Spectral gap of wires joined as a Petersen graph

The wires are AE, AF, BC, CD, CH, DE, DI, FH, GI, GJ, HJ of length 1; AB, BG, EJ, FI of length 2. The Hamiltonian is −d²/dx², with ψ continuous and outgoing slopes that add up to zero at each vertex, so λ₁ = 0. Bound the gap λ₂. How far does it rise when two vertices are merged?

Bounds are rounded outwards (lower ones down, upper ones up). Percentages and ratios come from the printed bounds.

No single cut disconnects the graph, so rearrangement compares it with a ring of the same length 19: λ₂ ≥ 4π²/361 ≥ 0.109.

From above, take ψ linear on each wire, with A = 0, B = 11, C = 4, D = −2, E = −4, F = −4, G = 0, H = −2, I = −4, J = −4.

wire | ℓ | ∫ψ′² | ∫ψ | ∫ψ²
AB | 2 | 121/2 | 11 | 242/3
AE | 1 | 16 | −2 | 16/3
AF | 1 | 16 | −2 | 16/3
BC | 1 | 49 | 15/2 | 181/3
BG | 2 | 121/2 | 11 | 242/3
CD | 1 | 36 | 1 | 4
CH | 1 | 36 | 1 | 4
DE | 1 | 4 | −3 | 28/3
DI | 1 | 4 | −3 | 28/3
EJ | 2 | 0 | −8 | 32
FH | 1 | 4 | −3 | 28/3
FI | 2 | 0 | −8 | 32
GI | 1 | 16 | −2 | 16/3
GJ | 1 | 16 | −2 | 16/3
HJ | 1 | 4 | −3 | 28/3
all | 19 | 322 | −9/2 | 1057/3

With its mean removed, λ₂ ≤ 322/(1057/3 − (−9/2)²/19) = 73416/80089 ≤ 0.9167.

On all such functions, ∫ψ′² − 0.9∫ψ² has the diagonal (1.3, 0.5, 2.1, 2.1, 1.3, 1.3, 1.3, 2.1, 1.3, 1.3) and the off-diagonals −1.15 for ℓ = 1 and −0.8 for ℓ = 2. Of its pivots 1.30, 0.0077, −170, 2.11, 0.999, 0.840, 0.266, 0.924, 0.354, 0.143, one is negative, so these functions' gap exceeds 0.9. The rest of a general ψ vanishes at the vertices, adds its energy without a cross term, and costs at least π²/4. By Cauchy–Schwarz, 1/λ₂ ≤ 1/0.9 + 4/π², so λ₂ ≥ 0.6594. Dividing the wires into equal elements, the same two arguments give:

length | nodes | lower | upper | width/upper | time
1 | 14 | 0.737 | 0.798 | 7.6% | 2 ms
1/2 | 33 | 0.746 | 0.762 | 2.1% | 4 ms
1/4 | 71 | 0.7487 | 0.7523 | 0.48% | 6 ms
1/8 | 147 | 0.74920 | 0.75010 | 0.12% | 20 ms

On a wire of length ℓ, a solution of energy k² is fixed by its end values, which allows an exact count. The number of levels below k² is Σ⌊kℓ/π⌋ plus the number of negative Gaussian pivots of the vertex matrix with diagonal Σ cot kℓ and off-diagonals −1/sin kℓ.

Here every kℓ is below π, so only the pivots count.

k | pivots, A to J | count
0.86565 | 1.54, −0.139, 15.0, 2.44, 1.19, 1.13, 0.481, 1.13, 0.367, 0.00044 | 1
0.86566 | 1.54, −0.139, 15.0, 2.44, 1.19, 1.13, 0.481, 1.12, 0.366, −0.00028 | 2

The count alone gives 0.749349 ≤ λ₂ ≤ 0.749368, and its lower bound is 6.9 times the first one.

Merging is one constraint, so the new gap lies between λ₂ and λ₃. The same count gives λ₃ ≤ 0.8055, and is repeated for eight of the 45 pairs, starting where the trial ψ differs most.

merged | trial ψ at its vertices | new λ₂ ≥ | new λ₂ ≤ | change of midpoint
B with E | 11, −4 | 0.79861 | 0.79862 | +6.6%
A with B | 0, 11 | 0.77835 | 0.77836 | +3.9%
B with C | 11, 4 | 0.80540 | 0.80541 | +7.5%
A with I | 0, −4 | 0.75372 | 0.75373 | +0.58%
G with J | 0, −4 | 0.76649 | 0.76650 | +2.3%
D with I | −2, −4 | 0.75167 | 0.75168 | +0.31%
H with J | −2, −4 | 0.75167 | 0.75168 | +0.31%
F with I | −4, −4 | 0.74936 | 0.74937 | unresolved

Among these, the largest rise is 7.5%, for B with C.